Is there a complete gap above band 2 of a rectangular lattice with plane group pg?

An atom in the infinite continuum has H = −∇² + V with

V = 2.5 cos x + 1.5 sin x sin y − 2 sin 2x cos y.

The coordinates are the phases bᵢ·r of the cell's reciprocal basis, so ∇² = ∂x² + 2∂y², with energies in units of ħ²b₁²/2m. Reciprocal vectors G = (h, j) have integer entries, and |G|² = h² + 2j². Bound Δ = min E₃(k) − max E₂(k), over the whole Brillouin zone of the primitive cell.

Bounds are rounded outwards (lower ones down, upper ones up), and squared distances are rounded up. Percentages and bounds on Δ come from the printed numbers, unless marked “before rounding” or “by slope”.

Term by term V ≥ −(2.5×1 + 1.5×1 + 2×1) = −6, and subdividing the cell proves V ≥ v = −4.13. Treated as separate oscillators (uncertified), the wells give Δ ≈ 2.9.

well at (in units of π) | per primitive cell | V | curvatures κ | quanta √(2κ) | lowest level
(1.21, 0.14) | 2 | −4.12 | 4.10, 9.49 | 2.86, 4.36 | −0.51

Symmetry and time reversal leave 1/4 of the zone, a quadrilateral with corners Γ = (0, 0), X = (1/2, 0), Y = (0, 1/2) and S = (1/2, 1/2), where |k|² ≤ 3/4. Plane waves up to a cutoff give upper bounds. On the rest H(k) ≥ d(G) = (|G| − |k|max)² − 4.13. If every d exceeds 0.9, subtracting Σ V|G⟩⟨G|V/(d − 0.9) over them (Schur) gives a lower matrix, whose levels below 0.9 are lower bounds at every k. Where a coarse search puts the edges, the two matrices give:

G² up to | waves | least d | E₂ at Γ | E₃ at (1/2, 1/10)
4 | 11 | (√6 − 0.866)² − 4.13 ≈ −1.6 | ≤ −0.384, no lower bound | ≤ 0.676, no lower bound
11 | 27 | (√12 − 0.866)² − 4.13 ≈ 2.6 | [−0.675, −0.482] | [0.252, 0.471]
22 | 51 | (√24 − 0.866)² − 4.13 ≈ 12.1 | [−0.51281, −0.51198] | [0.4293, 0.4316]
44 | 101 | (√48 − 0.866)² − 4.13 ≈ 32.6 | [−0.512386, −0.512385] | [0.430268, 0.430270]

With 101 waves, the symmetry points and corners show that Δ ≤ 0.443 + 0.513 = 0.956:

k | levels for V = 0 | lower bands, roughly | E₂ | E₃
Γ | 0, 1 (×2) | −1.71 | [−0.513, −0.512] | [0.444, 0.445]
X | 1/4 (×2), 9/4 (×6) | −1.71 | [−0.524, −0.523] | [0.442, 0.443]
Y | 1/2 (×2), 3/2 (×4) | −1.28 | [−1.282, −1.281] | [0.803, 0.804]
S | 3/4 (×4) | −1.28 | [−1.281, −1.280] | [0.759, 0.760]

In between, use that H(k) − |k|² is affine in k. Cut the domain into six cells and freeze the two lowest states of each centre. Their top Ritz value is at least E₂ and convex in k, so the corners prove E₂ ≤ −0.330:

corners | top Ritz value there
Γ, (0, 1/4), (1/4, 1/4) | −0.330, −0.775, −0.748
Γ, X, (1/4, 1/4) | −0.372, −0.386, −0.659
(0, 1/4), Y, (1/4, 1/4) | −0.791, −1.227, −0.769
(1/4, 1/4), Y, S | −0.771, −1.184, −1.182
(1/4, 1/4), X, (1/2, 1/4) | −0.746, −0.342, −0.777
(1/4, 1/4), (1/2, 1/4), S | −0.770, −0.793, −1.224

For E₃, cut the domain afresh, and in each cell add to the lower matrix a large multiple of the projector on the centre's two lowest states. That has rank two, so the least eigenvalue μ is still at most E₃. For any point c, μ − |k − c|² is concave in k, so its least value at the corners bounds the whole cell. With rounded entries this gives E₃ ≥ 0.278:

corners | μ there | c | squared distance to c | least difference
Γ, (0, 1/4), (1/4, 1/4) | 0.285, 0.470, 0.443 | (0.02, 0.02) | 0.002, 0.107, 0.159 | 0.283
Γ, X, (1/4, 1/4) | 0.390, 0.389, 0.341 | (0.25, 0.11) | 0.087, 0.087, 0.040 | 0.301
(0, 1/4), Y, (1/4, 1/4) | 0.482, 0.754, 0.448 | (0.19, 0.25) | 0.037, 0.162, 0.004 | 0.444
(1/4, 1/4), Y, S | 0.440, 0.723, 0.678 | (1/4, 1/4) | 0, 0.188, 0.188 | 0.440
(1/4, 1/4), X, (1/2, 1/4) | 0.437, 0.285, 0.431 | (0.48, 0.02) | 0.159, 0.002, 0.107 | 0.278
(1/4, 1/4), (1/2, 1/4), S | 0.449, 0.443, 0.709 | (0.39, 0.25) | 0.020, 0.013, 0.138 | 0.429

Conversely, E₂ ≥ −0.512386 at Γ and E₃ ≤ 0.42788 at about (0.500, 0.135), found by the bisection below, so Δ ≤ 0.940266. The slack is the distance to that, as a share of its size. Now bisect the worst cell repeatedly, each half keeping its parent's bound if that is better. Here the corner values and distances aren't rounded. For comparison, the last column uses only that √(E + 4.13) has slope at most 1 in k, with at least as many cells.

cells | max E₂ ≤ | min E₃ ≥ | Δ ≥ | slack | time | Δ ≥, by slope
2 + 2 | −0.075 | 0.071 | 0.146 | 84% | 51 ms | −2.894
6 + 6 | −0.330 | 0.284 | 0.614 | 35% | 0.2 s | −1.230
24 + 24 | −0.487 | 0.395 | 0.882 | 6.2% | 0.9 s | −0.063
100 + 100 | −0.51223 | 0.42715 | 0.93938 | 0.094% | 2.9 s | 0.520
100 + 400 | −0.51223 | 0.42787 | 0.94010 | 0.018% | 10 s | 0.763

So 0.94010 ≤ Δ ≤ 0.940266, and the gap is complete. Before rounding, the cutoff's uncertainty in the two levels behind the upper bound makes up under 1% of this interval. Discarding the cells whose bounds rule them out puts the maximum within 0.13 of Γ and the minimum within 0.013 of (0.5, 0.135), up to symmetry, so the gap is indirect. The symmetry points and corners alone overestimate Δ by at least 0.442 + 0.512 − 0.9403 = 0.0137. The oscillator estimate is about 3.1 times the gap.

The same proof at other depths gives:

V scaled by | max E₂ | min E₃ | Δ
0.25 | [0.923, 0.927] | [0.821, 0.824] | [−0.106, −0.099]
0.5 | [0.602, 0.603] | [0.834, 0.836] | [0.231, 0.234]
0.75 | [0.102, 0.103] | [0.720, 0.723] | [0.617, 0.621]
1 | [−0.512386, −0.51223] | [0.42787, 0.42788] | [0.94010, 0.940266]

The gap opens between 0.25 and 0.5 times this depth.